Free energy of the spin-½ XYZ model on the medial trellis lattice at T = 8

The infinite medial trellis lattice has sites A to E in each cell (x,y). The bonds are A–B, A–B(1,0), A–D(1,−1), A–E(0,−1), B–C, B–C(−1,0), C–D, C–E, D–E, D–E(−1,0) and their translates, where a bare letter means cell 0. Each site has Pauli matrices X, Y, Z, and H is the sum of −XᵢXⱼ − 2 YᵢYⱼ − 4 ZᵢZⱼ over bonds. Bound f = −T ln tr e^(−H/T) per site.

Bounds are rounded outwards (lower ones down, upper ones up). Gaps and their scale Δ come from the printed numbers, and Δ is rounded up.

Cover the lattice with copies of a tile of N sites. The product of their Gibbs states gives Nf ≤ −T ln tr e^(−H_tile/T) + ⟨cut bonds⟩ (Gibbs–Bogoliubov). For a lower bound, put bonds related by H's symmetries in one class, and divide each coupling in the tile by the share of its class that the tiles keep. H is then the mean of that tiling's symmetric images, and as f is concave in H, Nf is at least the scaled tile's free energy.

The tile 1 = A, 2 = B, 3 = C, 4 = D, 5 = E has the trace 2e^(2.55) + 2e^(1.69) + 2e^(1.61) + 2e^(1.04) + 2e^(0.76) + … ≈ 71.04, and the cut bonds average zero, so f ≤ −6.8211. Scaling 1–2, 2–3, 3–4, 3–5, 4–5 by 2 makes the trace 2e^(5.097) + 2e^(3.38) + 2e^(3.21) + 2e^(2.07) + 2e^(1.53) + … ≈ 475.35, so f ≥ −9.8625.

These are the bounds from the most compact tiles found, with times that leave out that search.
N | bonds kept | f ≥ | f ≤ | time
5 | 5 of 10 | −9.8625 | −6.8211 | 0.01 s
10 | 14 of 20 | −9.1450 | −7.3822 | 0.5 s

Now order the sites by y, then x, then letter. Give each a shield, a few earlier sites, and let h be its bonds to earlier sites. By strong subadditivity, f is at least the mean over sites of ⟨h⟩ − T[S(site and shield) − S(shield)]. Each term alone is at least −T ln λmax(R), where R is e^(−h/T) traced over the site.
A has the earlier neighbours D(1,−1), E(0,−1), and R has eigenvalues 2.000, 2.258, 3.090, 3.299. Its shield then grows by A(−1,0), C(−1,0).
B has the earlier neighbours A, C(−1,0), A(−1,0), and R has eigenvalues 2.311 (×4), 2.710 (×2), 4.892 (×2). Its shield then grows by E(−1,0).
C has the earlier neighbour B, and R = 2.311. Its shield then grows by E(−1,0), A, D(2,−1).
D has the earlier neighbours C, E(−1,0), and R has eigenvalues 2.000, 2.258, 3.090, 3.299. Its shield then grows by D(−1,0), E(−2,0).
E has the earlier neighbours D, C, and R has eigenvalues 2.000, 2.258, 3.090, 3.299. Its shield then grows by A, E(−1,0).
So −(8/5) ln(3.299 × 4.892 × 2.311 × 3.299 × 3.299) gives f ≥ −9.61. The Markov entropy decomposition instead minimizes that mean over density matrices that agree wherever their images under H's symmetries overlap, with shields grown to k sites. Its gap to the best tiling's f ≤ −7.3822 is given relative to Δ = 3.04, the most that the best lower bound lets f lie below −T ln 2.
k | unknown averages | f ≥ | gap/Δ | time
1 | 42 | −8.9834 | 53% | 0.3 s
2 | 45 | −8.9080 | 50% | 0.2 s
3 | 135 | −8.7106 | 44% | 0.3 s
4 | 564 | −8.5836 | 40% | 1 s

These are some uncertified averages in the density matrices that attain those bounds.
average | k = 1 | k = 2 | k = 4
⟨XX⟩ on A, B | −0.019 | −0.019 | −0.016
⟨YY⟩ on A, B | 0.120 | 0.071 | 0.093
⟨ZZ⟩ on A, B | 0.725 | 0.782 | 0.758
⟨XX⟩ on A, D(1,−1) | −0.018 | −0.014 | −0.017
⟨YY⟩ on A, D(1,−1) | 0.132 | 0.144 | 0.107
⟨ZZ⟩ on A, D(1,−1) | 0.722 | 0.683 | 0.733
⟨XX⟩ on D, E | −0.020 | −0.016 | −0.016
⟨YY⟩ on D, E | 0.127 | 0.138 | 0.107
⟨ZZ⟩ on D, E | 0.726 | 0.702 | 0.723

With translations as the only lattice symmetry, k = 3 gives −8.8011. For comparison, the high-temperature series −T ln 2 − 21T⁻¹ − (66/5)T⁻² + (1813/10)T⁻³ is no bound. It is set beside the bounds on f here.
T | k = 3 ≥ | tiles ≤ | series
32 | −22.916 | −22.647 | −22.844
16 | −12.618 | −12.026 | −12.410
8 | −8.711 | −7.382 | −8.022
4 | −8.082 | −6.016 | −6.015
2 | −8.076 | −5.794 | 7.476